The mean radius and inner probability of a donor with a central-cell attraction, for l = 0

One particle moves in the 3D continuum with H = −½∇² + V, where V = −1/r − exp(−r/2)/r. Its lowest state with angular momentum l = 0 is ψ, with energy E₀. Enclose the mean radius ⟨r⟩ and the inner probability P that r < 1, using trial functions that are exp(−κr) times a polynomial of n terms. Bounds are rounded outwards. Widths are taken from the printed bounds; other table entries, intermediate steps and diagnostics use unrounded values.

The bound τ is rounded up, except where it multiplies another number. The table's energies E are rounded up too.

The exponential is at most 1, so V ≥ −2/r, and the second l = 0 level is at least that Coulomb problem's, β = −1/2.

Take the radial trial function φ = (1 + r/50)g, with g = exp(−2r). Averages over the density g²r² are [rᵏ exp(−μr)] = 32(k + 2)!/(4 + μ)^(k + 3). Hφ = hg, with h = 49/(50r) − 97/50 − r/25 + (−1/r − 1/50) exp(−r/2). The squared norm is 1 + 3/100 + 3/10000 = 10303/10000, while [(1 + r/50)h] ≈ 49/25 − 4801/2500 − 591/10000 − 3/5000 − 128/81 − 512/18225 − 0.0001872885 ≈ −1.62863 and [h²] ≈ 2.57568. So E ≈ −1.5807, which before rounding leaves the variance σ² ≈ 0.0012167. By Temple and Eckart, φ's angle to ψ has tan θ ≤ τ = σ/(β − E) = 0.034881/1.0807 ≈ 0.03228.

A small angle alone does not bound an unbounded A. But expanding ⟨ψ|A|φ⟩ about either state shows that their means differ by at most τ(Δ + Δ_ψ), where Δ and Δ_ψ are the standard deviations of A in φ and ψ. For A = r, φ has ⟨A⟩ = 31215/41212 ≈ 0.7574 and ⟨A²⟩ = 63045/82424, so Δ = 0.4373. The gap limits ψ's spread: Aψ's excited part has the energy ½⟨A′²⟩, so Δ_ψ² ≤ ⟨A′²⟩/(2(β − E)) ≤ 0.6802². So ⟨A⟩ ≤ 0.7574 + 0.03228×(0.4373 + 0.6802) ≈ 0.7935. From below, A ≥ 0 is enough (Weinhold): ⟨A⟩ ≥ ⟨ψ|A|φ⟩²/0.7574 ≥ (0.7574 − 0.03228×0.4373)²/(0.7574(1 + τ²)) ≈ 0.7287.

In φ, P = 1 − (137203/10303) exp(−4) ≈ 0.7561 = sin²(1.054). A projector's angle changes by at most θ ≤ 0.03227, so P lies in [0.727, 0.784].

Each row takes the round κ with the least τ, in a range set by a numerical estimate of ⟨r⟩, with round coefficients up to n = 2 and Ritz vectors beyond, all evaluated in exact rationals. The times leave out the search:
n | κ | ms | E | σ | τ | ⟨r⟩ in φ | in ψ | P in φ | in ψ
1 | 2 | 0.3 | −1.58024 | 0.0398 | 0.0369 | 0.7500 | [0.717, 0.792] | 0.7619 | [0.729, 0.793]
2 | 2 | 0.7 | −1.58073 | 0.0349 | 0.0323 | 0.7574 | [0.728, 0.794] | 0.7561 | [0.727, 0.784]
3 | 2 | 2 | −1.58100 | 0.00406 | 0.00376 | 0.7677 | [0.7642, 0.7720] | 0.7482 | [0.7449, 0.7515]
4 | 2 | 4 | −1.58100 | 0.00132 | 0.00123 | 0.7676 | [0.7665, 0.7691] | 0.7481 | [0.7470, 0.7492]
6 | 2 | 6 | −1.58100 | 5.13×10⁻⁵ | 4.75×10⁻⁵ | 0.767647 | [0.767604, 0.767701] | 0.748125 | [0.748083, 0.748167]
8 | 9/4 | 13 | −1.58100 | 1.61×10⁻⁶ | 1.49×10⁻⁶ | 0.7676470 | [0.7676457, 0.7676488] | 0.7481253 | [0.7481239, 0.7481266]

The last intervals are 0.00040% and 0.00036% of their middles wide. Finite differences (uncertified) give ⟨r⟩ = 0.7676 and P = 0.7481, and the rest of the spectrum from −0.24, so β keeps 81% of the gap. The worked φ's true tan θ is 0.013, against 0.033. For ⟨r⟩, the true Δ_ψ is 0.448, against the last row's bound of 0.681.